Lower bounds from smaller clusters, for charges (+5, −2, −2, −1) of masses (∞, 5, 1.5, 1)

Four point charges move in continuous three-dimensional space, with H = Σ pᵢ²/2mᵢ + Σᵢ<ⱼ qᵢqⱼ/rᵢⱼ and ħ = 1. Particles 1 to 4 have charges +5, −2, −2, −1 and masses ∞, 5, 1.5, 1. E is the bottom of the spectrum. Labels such as 12 name groups of particles. Bound E by splitting H.

Bounds are rounded outwards (lower ones down, upper ones up). Gaps, and percentages of them, come from the printed numbers.

If H is split into pieces, E is at least the sum of their ground energies. An attraction −g/r with kinetic energy νk²/2, where the momentum k is conjugate to the separation, has the ground energy −g²/(2ν). An isolated pair has ν = 1/mᵢ + 1/mⱼ:
attracting pairs | g | ν | energy alone
12 | 10 | 0.2 | −250
13 | 10 | 2/3 | −75
14 | 5 | 1 | −12.5

Drop the repulsions (23, 24, 34) and divide each particle's kinetic energy equally among its attractions. Rounded down, the pairs get ν₁₂ = 0.2; ν₁₃ = 2/3; ν₁₄ = 1, so E ≥ −½[100/0.2 + 100/(2/3) + 25/1] = −337.50. Letting each k mix in the other particles' momenta was found to gain under 2%.

A triple can also keep part of a repulsion. Each takes a positive part of the kinetic form, which fixes its three ν (rounded here, with their shares of the isolated values; the rest of each is spent in triples that lack that pair). Its energy is at least inf (hφ)/φ for its Hamiltonian h and any φ > 0 (Barta). Here log φ is a polynomial of 255 terms in compactified distances, and Bernstein expansions verify the infimum. With optimized shares:
123: potential −9.2/r₁₂ − 9.1/r₁₃ + 4/r₂₃, with ν₁₂ = 0.1839 (92%), ν₁₃ = 0.5774 (87%), ν₂₃ = 0.7578 (87%). Its pair 12 alone would have −230.1, and the triple is above −255.404.
124: potential −0.8/r₁₂ − 2.1/r₁₄ + 2/r₂₄, with ν₁₂ = 0.01610 (8.1%), ν₁₄ = 0.13787 (14%), ν₂₄ = 0.12137 (10%). Its pair 12 alone would have −19.88, and the triple is above −19.976.
134: potential −0.9/r₁₃ − 2.9/r₁₄ + 2/r₃₄, with ν₁₃ = 0.08919 (13%), ν₁₄ = 0.85982 (86%), ν₃₄ = 0.90029 (54%). Its pair 14 alone would have −4.891, and the triple is above −5.150.
So E ≥ −255.404 − 19.976 − 5.150 ≥ −280.53.

From above, 200 correlated Gaussians give E ≤ −279.75, in ball arithmetic. Relative to that energy:
pieces | E ≥ | gap | seconds
pairs, equal shares | −337.50 | 21% | –
triples | −280.53 | 0.28% | 58
Thus −280.53 ≤ E ≤ −279.75, from the row for triples. Triples close 99% of the gap that pairs leave.

The rest is uncertified. The triples' own trial energies add up to −279.77, so up to about 97% of their gap comes from bounding them, and the rest from the splitting. With the repulsions dropped, the best triples would give about −337. In the Gaussian state the repulsion is 36.6 (23), 2.34 (24) and 2.24 (34), or 71% of the pairs' gap of 57.75. Each triple's mean in that state exceeds its bound. The last column is the loss, relative to |E|, of the best splitting without that triple and its copies.
triple | mean | excess, over all copies | loss without it
123 | −254.815 | 0.589 | 16%
124 | −19.892 | 0.084 | 1.8%
134 | −5.046 | 0.104 | 1.4%

The relaxations' optimal ⟨1/r⟩, beside the Gaussian state's:
pairs | coupling | triples' optimum | Gaussians
12 | −10 | 50 | 49.6
13 | −10 | 9.9 | 9.90
14 | −5 | 1.1 | 1.17
23 | +4 | 9.2 | 9.16
24 | +2 | 1.1 | 1.17
34 | +2 | 1.0 | 1.12